Density-matrix conditions for a six-site piece of the triangular lattice in the Hubbard model

The sites, with one orbital each, lie on a triangular grid:

 1   2
   3   4   5
         6

The eight nearest-neighbour bonds are 1–2–3–4–5–6, 1–3, 2–4 and 4–6. The Hamiltonian is H = −t Σ hᵢⱼ + U Σ nᵢ↑nᵢ↓, where hᵢⱼ = Σσ (c†ᵢσ cⱼσ + h.c.) hops along a bond. Here t = 1 and U = 2, so energies are in units of t.

We bound E₀, the lowest energy of this finite lattice model with six electrons and any spin, by minimizing ⟨H⟩ under conditions that every two-electron density matrix obeys. The dual solutions are verified in interval arithmetic.

Bounds are rounded outwards (lower ones down, upper ones up). Gaps, gains and their percentages come from the printed numbers, and those marked ≤ are rounded up.

The one-electron levels are −2.842, −1.507, 0.507, 1 (twice) and 1.842, so six free electrons close a shell below a gap of 0.493. The best determinant found, which breaks spin symmetry with |n↑ − n↓| up to 0.69, gives E₀ ≤ −4.638 and a Lanczos vector of spin 0 over 400 determinants gives E₀ ≤ −4.916, a correlation energy of 0.278.

Averaged over spin rotations and the four permutations of the sites that preserve H, the one- and two-electron density matrices have 153 distinct entries, which fix ⟨H⟩ and are tied by ⟨Σnᵢ⟩ = 6 and ⟨c†c(Σnᵢ − 6)⟩ = 0. Condition D asks for ⟨A†A⟩ ≥ 0 for every combination A of products cc, which gives blocks of 21 singlet and 15 triplet pairs. Alone, it lets all 15 electron pairs take the ground state of two electrons with the one-body terms divided by 5. That energy is at least −0.9807 for a singlet and −0.8699 for a triplet, so E₀ ≥ 15×(−0.9807) = −14.7105. This puts 5.41 electrons in one orbital.

Q does the same for c†c†, and G for c†c less a constant, with 36 charge and 36 spin operators. T1 and T2 ask for ⟨A†A + AA†⟩ ≥ 0 with A made of ccc or of c†cc, in which three-electron terms cancel; T2 has 216 spin-½ and 90 spin-3/2 operators. Symmetry splits the blocks further.

conditions | largest block | seconds | E₀ ≥ | gap/correlation energy
DQ | 12 | 0.04 | −5.518 | 217%
DG | 18 | 0.05 | −5.218 | 109%
DQG | 18 | 0.06 | −5.112 | 71%
DQG + T1 | 28 | 0.1 | −5.006 | 32%
DQG + T2 terms within a bond | 28 | 0.1 | −5.112 | 71%
DQG + T2 terms on any two sites | 46 | 0.1 | −5.097 | 65%
DQG + T1 + T2 | 88 | 0.5 | −4.961 | 16%

The optima found violate the missing conditions by these lowest eigenvalues, for A with a unit vector of coefficients over distinct products of spin orbitals.

optimum | Q (singlet, triplet) | G (charge, spin) | T1 (spin ½, 3/2) | T2 (spin ½, 3/2)
D | −1.9, −1.9 | −2.5, −11 | −1.9, −1.9 | −11, −11
DQ | imposed | −0.15, −0.12 | −0.092, −0.042 | −0.20, −0.18
DG | −0.062, −0.016 | imposed | −0.080, −0.029 | −0.085, −0.029
DQG | imposed | imposed | −0.021, −0.022 | −0.033, −0.029
DQG + T1 | imposed | imposed | imposed | −0.014, −0.013

A most violated T2 operator at the DQG optimum has 1%, 59% and 40% of its weight on one, two and three sites. Of the 0.151 that T1 and T2 gain together, T1 alone brings 70% and T2 within bonds 0%. Taking one block out of DQG lowers its unrounded bound by 0.128 for D's singlets, 0.109 for G's spin block, 0.066 for Q's singlets, 0.018 for Q's triplets and 0.015 for G's charge block, and by under 0.001 for D's triplets. Some of the uncertified optimal moments compare with the symmetry-averaged trial state's as follows.

moment | DQ | DQG | all five | trial state
⟨n₁⟩ | 1.115 | 1.095 | 1.102 | 0.984
⟨n₂⟩ | 0.984 | 1.002 | 1.023 | 1.138
⟨n₄⟩ | 1.022 | 0.983 | 1.002 | 0.979
⟨n₅⟩ | 0.948 | 0.959 | 0.925 | 0.880
⟨n₁↑n₁↓⟩ | 0.156 | 0.157 | 0.181 | 0.101
⟨n₂↑n₂↓⟩ | 0.095 | 0.137 | 0.165 | 0.208
⟨n₄↑n₄↓⟩ | 0.130 | 0.144 | 0.175 | 0.166
⟨n₅↑n₅↓⟩ | 0.069 | 0.122 | 0.124 | 0.114
⟨h₁₂⟩ | 0.819 | 0.800 | 0.811 | 0.857
⟨h₂₃⟩ | 0.762 | 0.729 | 0.666 | 0.277
⟨h₂₄⟩ | 0.795 | 0.805 | 0.838 | 0.884
⟨h₄₅⟩ | 0.671 | 0.765 | 0.708 | 0.681
⟨h₅₆⟩ | 1.411 | 1.279 | 1.450 | 1.619
⟨S₁·S₂⟩ | −0.169 | −0.153 | −0.164 | −0.352
⟨S₂·S₃⟩ | −0.148 | −0.063 | −0.025 | 0.122
⟨S₂·S₄⟩ | −0.149 | −0.140 | −0.143 | −0.246
⟨S₄·S₅⟩ | −0.129 | −0.099 | −0.059 | −0.038
natural occupation 2 | 1.917 | 1.920 | 1.925 | 1.932
natural occupation 3 | 1.221 | 1.093 | 1.150 | 1.000
natural occupation 4 | 0.603 | 0.637 | 0.690 | 0.989
natural occupation 5 | 0.242 | 0.320 | 0.200 | 0.070

As the electron number N varies, the first three rungs give these lower bounds.

N | best determinant | trial spin | E₀ ≤ | DQ | DG | DQG | last gap/correlation energy
2 | −5.28961 | 0 | −5.36774 | −5.36775 | −5.36775 | −5.36775 | ≤0.02%
3 | −6.536 | 1/2 | −6.641 | −6.740 | −6.664 | −6.654 | 12%
4 | −7.359 | 0 | −7.597 | −7.863 | −7.614 | −7.609 | 5.0%
5 | −6.282 | 1/2 | −6.561 | −7.057 | −6.684 | −6.666 | 38%
6 | −4.638 | 0 | −4.916 | −5.518 | −5.218 | −5.112 | 71%
7 | −2.938 | 1/2 | −3.112 | −3.532 | −3.478 | −3.280 | 97%
8 | −0.892 | 0 | −1.042 | −1.211 | −1.334 | −1.071 | 19%